An interlayer exciton in a magnetic field

The carriers' planes are d = 0.2 apart, so v = 1/√(r² + 0.04). In excitonic units the relative motion in the continuum plane has H = −½∇² + V, with V = −v + 0.0003125r² for equal masses and zero pseudomomentum in a field B = 0.05. Enclose E, the third level with angular momentum m = 1.

Bounds are rounded outwards (lower ones down, upper ones up), and coefficients so as to lower each tangent and raise the parabola. Gaps and percentages come from the printed numbers.

On radial functions, with measure r dr, H = −½(d²/dr² + (1/r)d/dr) + 0.5/r² + V. Near 0, v ≈ 5 − 62.5r², and far out v ≈ 1/r − 0.02/r³. Since V ≥ −1/r, the Coulomb level with two nodes, n = 7/2, gives E ≥ −1²/(2·3.5²) = −2/49. V is convex in 1/r, so it lies above its tangent at r = 8.6, 0.0692 − 1.397/r. Hence E ≥ 0.0692 − 1.397²/(2·3.5²) ≥ −0.0105. V is concave in r², so it lies below the parabola −0.1153 + 0.0005401r² that touches at r = 13. Its frequency is ω = √0.0010802, so E ≤ −0.1153 + 6ω ≤ 0.0819.

Some values, each from the unrounded v:
r | r·v | V | tangent | parabola
0.3 | 0.832 | −2.77 | −4.59 | −0.115
1 | 0.981 | −0.980 | −1.33 | −0.115
3 | 0.998 | −0.330 | −0.396 | −0.110
6 | 0.999 | −0.155 | −0.164 | −0.0959
9 | 1.00 | −0.0858 | −0.0860 | −0.0716
10 | 1.00 | −0.0687 | −0.0705 | −0.0613
20 | 1.00 | 0.0750 | −6.50e-4 | 0.101
30 | 1.00 | 0.248 | 0.0226 | 0.371
60 | 1.00 | 1.11 | 0.0459 | 1.83

Temple's E ≥ ⟨H⟩ − variance/(ρ − ⟨H⟩) needs a floor ρ under all but three levels of m = 1. The tangent at r = 11, with n = 9/2, gives 0.1134 − 1.832²/(2·4.5²) ≥ 0.0305. Counting nodes in a staircase below V gives ρ = 0.0841.

Lehmann's and Ritz's bounds from r (1 + αr)exp(−αr), with a geometric sequence of α chosen afresh in each row. The moments (uncertified) are Ritz's, and the variance is that of the mixture with the highest Temple bound. Gaps are relative to the last ⟨v⟩.
functions | first α | ratio | ⟨r⟩ | ⟨v⟩ | variance | lower | upper | gap/⟨v⟩ | seconds, given the α
3 | 0.39 | 1.2 | 13.1 | 0.115 | 0.0012 | 0.006 | 0.030 | 0.17 | 0.02
4 | 0.3 | 1.2 | 12.2 | 0.123 | 0.0011 | 0.008 | 0.027 | 0.14 | 0.03
5 | 0.5 | 1.2 | 11.3 | 0.140 | 2.7e-4 | 0.0194 | 0.0241 | 0.034 | 0.03
7 | 0.5 | 1.2 | 11.5 | 0.138 | 1.1e-4 | 0.0228 | 0.0240 | 0.0087 | 0.04
10 | 0.4 | 1.2 | 11.4 | 0.138 | 3.6e-5 | 0.02345 | 0.02358 | 9.4e-4 | 0.05
14 | 0.3 | 1.2 | 11.4 | 0.138 | 1.4e-6 | 0.023530 | 0.023552 | 1.6e-4 | 0.07
19 | 0.2 | 1.2 | 11.4 | 0.138 | 9.5e-8 | 0.0235486 | 0.0235502 | 1.2e-5 | 0.09

So 0.0235486 ≤ E ≤ 0.0235502. Half of the variance comes from r < 2.3 with three functions, and from r < 4.1 with 19. Relative to ⟨v⟩, the earlier lower bounds fall short of the best upper one by 47% (Coulomb) and 25% (tangent).

Varying d:
d | tangent | parabola | lower | upper
0.07 | −0.0105 | 0.0819 | 0.02237 | 0.02251
0.14 | −0.0105 | 0.0819 | 0.02296 | 0.02299
0.2 | −0.0105 | 0.0819 | 0.02354 | 0.02356
0.28 | −0.0104 | 0.0819 | 0.02442 | 0.02445
0.56 | −0.0103 | 0.0819 | 0.02806 | 0.02809